Which excitation classes a density-matrix bound needs: ClPS with P–S at 2.8 Å, (6e, 6o)

The model geometry is Cs, with these bond lengths in Å: P–S 1.91; P–Cl 2.09. Angle: Cl–P–S 110°. From there P–S is set to 2.8 Å, the pieces moving rigidly. H is the Coulomb Hamiltonian of 6 electrons in the 6 natural orbitals of a ¹A′ CASSCF/def2-SVP solution, with 21 inner orbitals (17 a′, 4 a″) kept full. This finite model is defined by its integrals in double precision, and its lower bounds say nothing about the continuum.

Orbitals (Cs labels; main atomic weights):
1 (a′): σ(P–Cl); Cl 3p 68%, P 3p 29%
2 (a′): σ(P–S); S 3p 55%, P 3p 44%
3 (a″): π(P–S); S 3p 52%, P 3p 46%
4 (a″): π*(P–S); P 3p 50%, S 3p 48%
5 (a′): σ*(P–S); P 3p 51%, S 3p 43%
6 (a′): σ*(P–Cl); P 3p 52%, Cl 3p 29%, non-valence 10%

The determinant Φ with occupations |222000⟩ lies at −1197.2143 hartree. E is H's lowest singlet eigenvalue, in millihartree (mEh) from there, and −E will be called the correlation energy. If operators are sorted by whether each index is filled or empty in Φ, which classes tighten the lower bound?

Energy bounds are rounded outwards (lower ones down, upper ones up). The gaps and percentages that follow come from the printed numbers.

⟨H⟩ is linear in the one- and two-electron density matrices (the moments), so its minimum under conditions that every state obeys is a lower bound, here certified in interval arithmetic. The minimizing moments are called the optimum. With annihilators a, occupations n = a†a and their total N, ⟨B†B⟩ ≥ 0 for any linear combination B of monomials aa (D), a†a† (Q) or a†a (G). For aaa (T1) or a†aa (T2), the three-electron terms cancel in ⟨B†B + BB†⟩ ≥ 0. The moments are spin-invariant, and obey the sum rules ⟨X(N − 6)⟩ = ⟨XS_z⟩ = 0 for X = 1 or a†a.

Full CI (95 ¹A′ functions) gives a state Ψ with the leading weights |222000⟩ 0.616, |220200⟩ 0.226, |211110⟩ 0.059, |202020⟩ 0.049, |200220⟩ 0.035, |022002⟩ 0.0073 and occupations 1.973, 1.768, 1.409, 0.591, 0.233, 0.027. Ψ proves E ≤ −162.005 and is numerically exact, so a lower bound's gap to that is its own slack. DQG gives E ≥ −168.13 in 0.2 s, a gap of 6.125 mEh, or 3.8% of the correlation energy.

Write o for an annihilator on the filled orbitals 1, 2 and 3, and v for one on the empty 4, 5 and 6. The column Φ has ⟨B†B⟩, or ⟨B†B + BB†⟩, in Φ for a monomial B on distinct spin orbitals. Moments are uncertified. Barring one class of monomials from the B of DQG gives:
class | monomials | Φ | E ≥ without it | factor on the gap
oo (D) | C(6,2) = 15 | 1 | −170.60 | ×1.40
ov (D) | 6×6 = 36 | 0 | −169.31 | ×1.19
vv (D) | C(6,2) = 15 | 0 | −171.11 | ×1.49
o†o† (Q) | C(6,2) = 15 | 0 | −169.83 | ×1.28
o†v† (Q) | 6×6 = 36 | 0 | −168.80 | ×1.11
v†v† (Q) | C(6,2) = 15 | 1 | −169.57 | ×1.24
o†o (G) | 6×6 = 36 | 0 | −248.1 | ×14.1
o†v (G) | 6×6 = 36 | 0 | −561 | ×65.1
v†o (G) | 6×6 = 36 | 1 | −559 | ×64.8
v†v (G) | 6×6 = 36 | 0 | −258.4 | ×15.7

Without vv, the optimum violates D, for example on orbitals 3 [π(P–S)], 4 [π*(P–S)] and 6 [σ*(P–Cl)]. Take B₁ = a₆↓a₆↑ and B₂ = a₄↓a₃↑.
rounded mean of | Ψ | optimum
B₁†B₁ = n₆↑n₆↓ | 0.012 | 0.015
B₂†B₂ = n₃↑n₄↓ | 0.014 | 0.007
B₁†B₂ = a†₆↑a†₆↓a₄↓a₃↑ | 0.000 | 0.036
In the last column the cross term's size exceeds the Cauchy–Schwarz limit √(0.015×0.007) = 0.010. For B = B₁ − B₂, ⟨B†B⟩ = 0.015 + 0.007 − 2×0.036 = −0.050, against 0.026 in Ψ.

Without o†o†, the optimum violates Q, for example on orbitals 1 [σ(P–Cl)], 3 [π(P–S)] and 4 [π*(P–S)]. Take B₁ = a†₁↑a†₁↓ and B₂ = a†₃↑a†₄↓.
rounded mean of | Ψ | optimum
B₁†B₁ = (1−n₁↑)(1−n₁↓) = 1 − n₁↑ − n₁↓ + n₁↑n₁↓ | 0.012 | 0.015
B₂†B₂ = (1−n₃↑)(1−n₄↓) = 1 − n₃↑ − n₄↓ + n₃↑n₄↓ | 0.014 | 0.006
B₁†B₂ = a₁↓a₁↑a†₃↑a†₄↓ = a†₃↑a†₄↓a₁↓a₁↑ | 0.000 | 0.030
In the last column the cross term's size exceeds the Cauchy–Schwarz limit √(0.015×0.006) = 0.009. For B = B₁ − B₂, ⟨B†B⟩ = 0.015 + 0.006 − 2×0.030 = −0.039, against 0.026 in Ψ.

Without o†v, the optimum violates G, for example on orbitals 2 [σ(P–S)], 3 [π(P–S)], 4 [π*(P–S)] and 5 [σ*(P–S)]. Take B₁ = a†₄↓a₃↓, B₂ = a†₅↓a₂↓ and B₃ = a†₃↑a₄↑.
rounded mean of | Ψ | optimum
B₁†B₁ = n₃↓(1−n₄↓) = n₃↓ − n₃↓n₄↓ | 0.687 | 0.654
B₂†B₂ = n₂↓(1−n₅↓) = n₂↓ − n₂↓n₅↓ | 0.866 | 0.653
B₃†B₃ = (1−n₃↑)n₄↑ = n₄↑ − n₃↑n₄↑ | 0.278 | 0.346
B₁†B₂ = a†₃↓a₄↓a†₅↓a₂↓ = −a†₃↓a†₅↓a₄↓a₂↓ | −0.079 | 0.000
B₁†B₃ = a†₃↓a₄↓a†₃↑a₄↑ = a†₃↑a†₃↓a₄↓a₄↑ | −0.420 | −0.475
B₂†B₃ = a†₂↓a₅↓a†₃↑a₄↑ = −a†₂↓a†₃↑a₅↓a₄↑ | 0.110 | 0.473
For B = B₁ − B₂ + 2B₃, the last column gives ⟨B†B⟩ = 0.654 + 0.653 + 4×0.346 − 2×0.000 − 4×0.475 − 4×0.473 = −1.101, against 0.703 in Ψ.

Now add one three-index class to DQG. An eigenvalue is the least value of a condition's mean square over B with coefficients of norm 1, here at the DQG optimum (– if above −10⁻⁵).
class | monomials | Φ | eigenvalue | E ≥ | gap closed
ooo (T1) | C(6,3) = 20 | 1 | – | −168.13 | 0%
oov (T1) | C(6,2)×6 = 90 | 0 | −0.015 | −166.08 | 33%
ovv (T1) | 6×C(6,2) = 90 | 0 | −0.012 | −166.23 | 31%
vvv (T1) | C(6,3) = 20 | 1 | – | −168.13 | 0%
o†oo (T2) | 6×C(6,2) = 90 | 0 | −0.0017 | −168.09 | 0.7%
o†ov (T2) | 6×6×6 = 216 | 0 | −0.017 | −166.21 | 31%
o†vv (T2) | 6×C(6,2) = 90 | 1 | – | −168.13 | 0%
v†oo (T2) | 6×C(6,2) = 90 | 1 | – | −168.13 | 0%
v†ov (T2) | 6×6×6 = 216 | 0 | −0.015 | −166.39 | 28%
v†vv (T2) | 6×C(6,2) = 90 | 0 | −0.00030 | −168.13 | 0%

Within oov, the DQG optimum violates T1, for example on orbitals 2 [σ(P–S)], 3 [π(P–S)], 4 [π*(P–S)] and 5 [σ*(P–S)]. Take B₁ = a₅↑a₂↓a₂↑ and B₂ = a₄↓a₃↑a₂↑ (braces are anticommutators).
rounded mean of | Ψ | DQG
{B₁†, B₁} = n₂↑n₂↓n₅↑ + (1−n₂↑)(1−n₂↓)(1−n₅↑) = 1 − n₂↑ − n₂↓ − n₅↑ + n₂↑n₂↓ + n₂↑n₅↑ + n₂↓n₅↑ | 0.001 | −0.001
{B₂†, B₂} = n₂↑n₃↑n₄↓ + (1−n₂↑)(1−n₃↑)(1−n₄↓) | 0.001 | −0.002
{B₁†, B₂} = [n₂↑ + (1−n₂↑)]a†₂↓a†₅↑a₄↓a₃↑ = a†₂↓a†₅↑a₄↓a₃↑ | 0.001 | −0.006
The last column's −0.002 for B₂ is already impossible, and the cross term makes it worse. For B = B₁ + B₂, ⟨B†B + BB†⟩ = −0.001 − 0.002 − 2×0.006 = −0.015, against 0.004 in Ψ. Alone, this 2×2 block gives E ≥ −167.99, closing 2.3% of the gap.

Two classes in the same B also bring their cross terms. The best six of the 21 pairs within T1 or T2:
pair | their separate shares | E ≥ | gap closed
ovv with ooo | 31% and 0% | −165.28 | 47%
oov with ovv | 33% and 31% | −165.38 | 45%
oov with vvv | 33% and 0% | −165.38 | 45%
o†ov with v†oo | 31% and 0% | −165.48 | 43%
o†ov with v†ov | 31% and 28% | −165.49 | 43%
o†vv with v†ov | 0% and 28% | −165.49 | 43%

Across ovv and ooo, the DQG optimum violates T1, for example on orbitals 1 [σ(P–Cl)], 3 [π(P–S)], 4 [π*(P–S)] and 6 [σ*(P–Cl)]. Take B₁ = a₃↑a₁↓a₁↑ and B₂ = a₆↓a₄↑a₁↑.
rounded mean of | Ψ | DQG
{B₁†, B₁} = n₁↑n₁↓n₃↑ + (1−n₁↑)(1−n₁↓)(1−n₃↑) = 1 − n₁↑ − n₁↓ − n₃↑ + n₁↑n₁↓ + n₁↑n₃↑ + n₁↓n₃↑ | 0.6978 | 0.7255
{B₂†, B₂} = n₁↑n₄↑n₆↓ + (1−n₁↑)(1−n₄↑)(1−n₆↓) | 0.0011 | −0.0001
{B₁†, B₂} = [n₁↑ + (1−n₁↑)]a†₁↓a†₃↑a₆↓a₄↑ = a†₁↓a†₃↑a₆↓a₄↑ | 0.0149 | 0.0240
The last column's −0.0001 for B₂ is already impossible, and the cross term makes it worse. For B = B₁ − 18B₂, ⟨B†B + BB†⟩ = 0.7255 − 324×0.0001 − 36×0.0240 = −0.1709, against 0.5178 in Ψ. Alone, this 2×2 block gains next to nothing.

Across oov and ovv, the DQG optimum violates T1, for example on orbitals 2 [σ(P–S)], 3 [π(P–S)], 4 [π*(P–S)] and 5 [σ*(P–S)]. Take B₁ = a₅↓a₃↑a₂↑ and B₂ = a₄↓a₄↑a₃↑.
rounded mean of | Ψ | DQG
{B₁†, B₁} = n₂↑n₃↑n₅↓ + (1−n₂↑)(1−n₃↑)(1−n₅↓) = 1 − n₂↑ − n₃↑ − n₅↓ + n₂↑n₃↑ + n₂↑n₅↓ + n₃↑n₅↓ | 0.0014 | 0.0019
{B₂†, B₂} = n₃↑n₄↑n₄↓ + (1−n₃↑)(1−n₄↑)(1−n₄↓) | 0.0009 | −0.0003
{B₁†, B₂} = −[n₃↑ + (1−n₃↑)]a†₂↑a†₅↓a₄↓a₄↑ = −a†₂↑a†₅↓a₄↓a₄↑ | −0.0001 | −0.0022
The last column's −0.0003 for B₂ is already impossible, and the cross term makes it worse. For B = B₁ + B₂, ⟨B†B + BB†⟩ = 0.0019 − 0.0003 − 2×0.0022 = −0.0028, against 0.0021 in Ψ. Alone, this 2×2 block gains next to nothing.

From the best pair, classes are added according to the eigenvalue that they expose at the last optimum.
added | eigenvalue | spin-adapted operators | E ≥ | gap over −E | DQG gap closed | seconds
ovv, ooo | −0.013 | 45 | −165.28 | 2.0% | 47% | 0.2
oov | −0.011 | 81 | −164.31 | 1.4% | 62% | 0.2
vvv | −0.0019 | 90 | −164.10 | 1.3% | 66% | 0.2
o†ov, v†oo | −0.00080 | 207 | −164.09 | 1.3% | 66% | 0.3
v†vv | −0.0039 | 243 | −163.697 | 1.0% | 72% | 0.4
v†ov | −0.0027 | 324 | −163.350 | 0.83% | 78% | 0.6
o†vv | −0.0033 | 360 | −162.948 | 0.58% | 85% | 0.8
o†oo | −0.00029 | 396 | −162.852 | 0.52% | 86% | 0.9

With 11% of the operators, ovv and ooo bring 54% of what all of T1 and T2 bring.